Bounds on the strength of the ²A′ → ²A″ line of HAlCl

HAlCl lies in the yz plane, with z pointing from Al to Cl and H on the +y side. It has Al–H = 1.61 Å, Al–Cl = 2.13 Å and ∠HAlCl = 116°. Ĥ is the Coulomb Hamiltonian of 9 electrons (22 more are frozen) in 8 orbitals: 10a′² 11a′² 3a″² 12a′² 13a′¹ of Hartree–Fock (ROHF) in cc-pVDZ, and the 3 virtual combinations closest to the STO-3G space. Its rounded integrals define a finite-basis problem, not the continuum one. Energies are in mEh, with totals counted from E(ROHF) = −702.036 Eh. The spin-averaged Fock levels are 10a′ −563 (50% on Cl), 11a′ −479 (54% on Cl), 3a″ −461 (96% on Cl), 12a′ −452 (75% on Cl), 13a′ −142 (88% on Al), 4a″ 171 (96% on Al), 14a′ 347 (76% on Al) and 15a′ 467 (68% on Al). Percentages are uncertified weights of orbitals on atoms and, below, of vectors in excitations i → a of the ROHF determinant (only the largest are listed). The active orbitals are then relaxed to minimize the mean energy of the two states below (CASSCF), and keep their names.

ψ₀ is the lowest of 1204 ²A′ states and ψ₁ the lowest of 1148 ²A″ states (in Cs), ω above it. Bound T = |⟨ψ₁|Σx|ψ₀⟩|, with the sum over electrons, in bohr, and this component's oscillator strength f = ⅔ωT² (ω in Eh), given sharp floors under the next level of each symmetry. The trial pairs φ₀, φ₁ start from the determinant with ROHF's occupations and its best combination of single excitations (rank 0/1), and are improved by the Ritz method in their Krylov spaces. Bounds are rounded outwards. Widths are taken from the printed bounds; other table entries, intermediate steps and diagnostics use unrounded values.

As an exception, the bounds on f come from the printed ones on T and ω. The sines s₀ and s₁ and the margin e are rounded up, and the percentage after “at least” down.

ψ₁ is 89% 13a′ → 4a″. The second levels, rounded down and proved by untimed Cholesky factorizations, are β = 179 for ²A′ (49% 12a′ → 13a′) and 220 for ²A″ (49% 3a″ → 13a′). Filling the highest eigenvalues of x in these orbitals, 1.59, 0.24, 0, 0 and 0, with 9 electrons gives ‖Σx‖ ≤ 3.7.

A trial state with mean energy E and spread σ is within an angle tan θ ≤ σ/(β − E) of its target; call the resulting sines s₀ and s₁. Let t = |⟨φ₁|Σx|φ₀⟩|, and let Δ_j = √(‖Σx φ_j‖² − t²) be the size of whatever else the operator makes of φ_j. Splitting each ψ along and across its φ, Cauchy–Schwarz puts T within e = s₁Δ₀ + s₀Δ₁ + s₀s₁‖Σx‖ of t cos θ₀ cos θ₁.

At Krylov 4, tan θ₀ ≤ 27.44/(179 + 28.50) and tan θ₁ ≤ 25.48/(220 − 61.22), so s₀ = 0.132 and s₁ = 0.159. There t = 0.8039, Δ₀ = 1.50 (62% 10a′ → 4a″ and 14% 12a′ → 4a″) and Δ₁ = 1.10 (47% 10a′ 13a′ → 4a″² and 20% 13a′ → 15a′). So e = 0.159×1.50 + 0.132×1.10 + 0.132×0.159×3.7 ≈ 0.46, and T lies between 0.9788×0.8039 − e and 0.8039 + e, in [0.32, 1.27]. Temple's corrections σ²/(β − E) are 3.63 and 4.09, which put ω in [85.6, 93.4] about E₁ − E₀ = 89.72.
trial pair | dimensions | ms | t | Δ₀ | Δ₁ | s₀ | s₁ | T | ω | f
rank 0/1 | 1/12 | 0.4 | 0.8616 | 1.55 | 1.17 | 0.732 | 0.856 | [0, 5.4] | [−233, 301] | ≤ 5.9
Krylov 2 | 2/2 | 6 | 0.8455 | 1.51 | 1.12 | 0.271 | 0.426 | [0, 2.3] | [57, 108] | [0, 0.39]
Krylov 4 | 4/4 | 14 | 0.8039 | 1.50 | 1.10 | 0.132 | 0.159 | [0.32, 1.27] | [85.6, 93.4] | [0.005, 0.101]
Krylov 6 | 6/6 | 22 | 0.7686 | 1.50 | 1.10 | 0.0874 | 0.0962 | [0.49, 1.04] | [88.2, 91.4] | [0.014, 0.066]
Krylov 8 | 8/8 | 32 | 0.7424 | 1.51 | 1.09 | 0.0381 | 0.0637 | [0.59, 0.89] | [89.15, 90.11] | [0.020, 0.048]
Krylov 12 | 12/12 | 48 | 0.7290 | 1.53 | 1.09 | 0.0120 | 0.0180 | [0.687, 0.771] | [89.711, 89.793] | [0.0282, 0.0356]
Krylov 16 | 16/16 | 60 | 0.7301 | 1.53 | 1.09 | 0.00235 | 0.00399 | [0.721, 0.739] | [89.756, 89.761] | [0.0311, 0.0327]
Krylov 24 | 24/24 | 85 | 0.7304 | 1.53 | 1.09 | 9.16×10⁻⁵ | 0.000166 | [0.73000, 0.73072] | [89.759, 89.760] | [0.031888, 0.031952]

At Krylov 24, 72% of e comes from the upper state's angle alone; the upper state is 160 below its β, and the lower one 208. T's interval, of first order in the errors, is 0.099% of its middle wide, while ω's, of second order, is 0.0011%. This space has no diffuse or outer correlating orbitals, so the real line can lie far from the model's. The starting pair gives f = 0.0481, at least 50% too high.

Varying ∠HAlCl, with new orbitals, Krylov 24 gives:
∠HAlCl | upper state | s₀ | s₁ | T | ω
90° | 82% 13a′ → 4a″ | 0.000242 | 0.000808 | [0.6340, 0.6371] | [103.701, 103.702]
116° | 89% 13a′ → 4a″ | 9.16×10⁻⁵ | 0.000166 | [0.73000, 0.73072] | [89.759, 89.760]
120° | 89% 13a′ → 4a″ | 8.32×10⁻⁵ | 0.000133 | [0.73602, 0.73661] | [86.406, 86.407]
140° | 91% 13a′ → 4a″ | 5.29×10⁻⁵ | 5.06×10⁻⁵ | [0.75299, 0.75327] | [65.947, 65.948]
160° | 92% 13a′ → 4a″ | 7.05×10⁻⁵ | 2.99×10⁻⁵ | [0.76583, 0.76609] | [39.946, 39.947]

So T rises at each step from 90° to 160°. The energy ω falls at each step from 90° to 160°.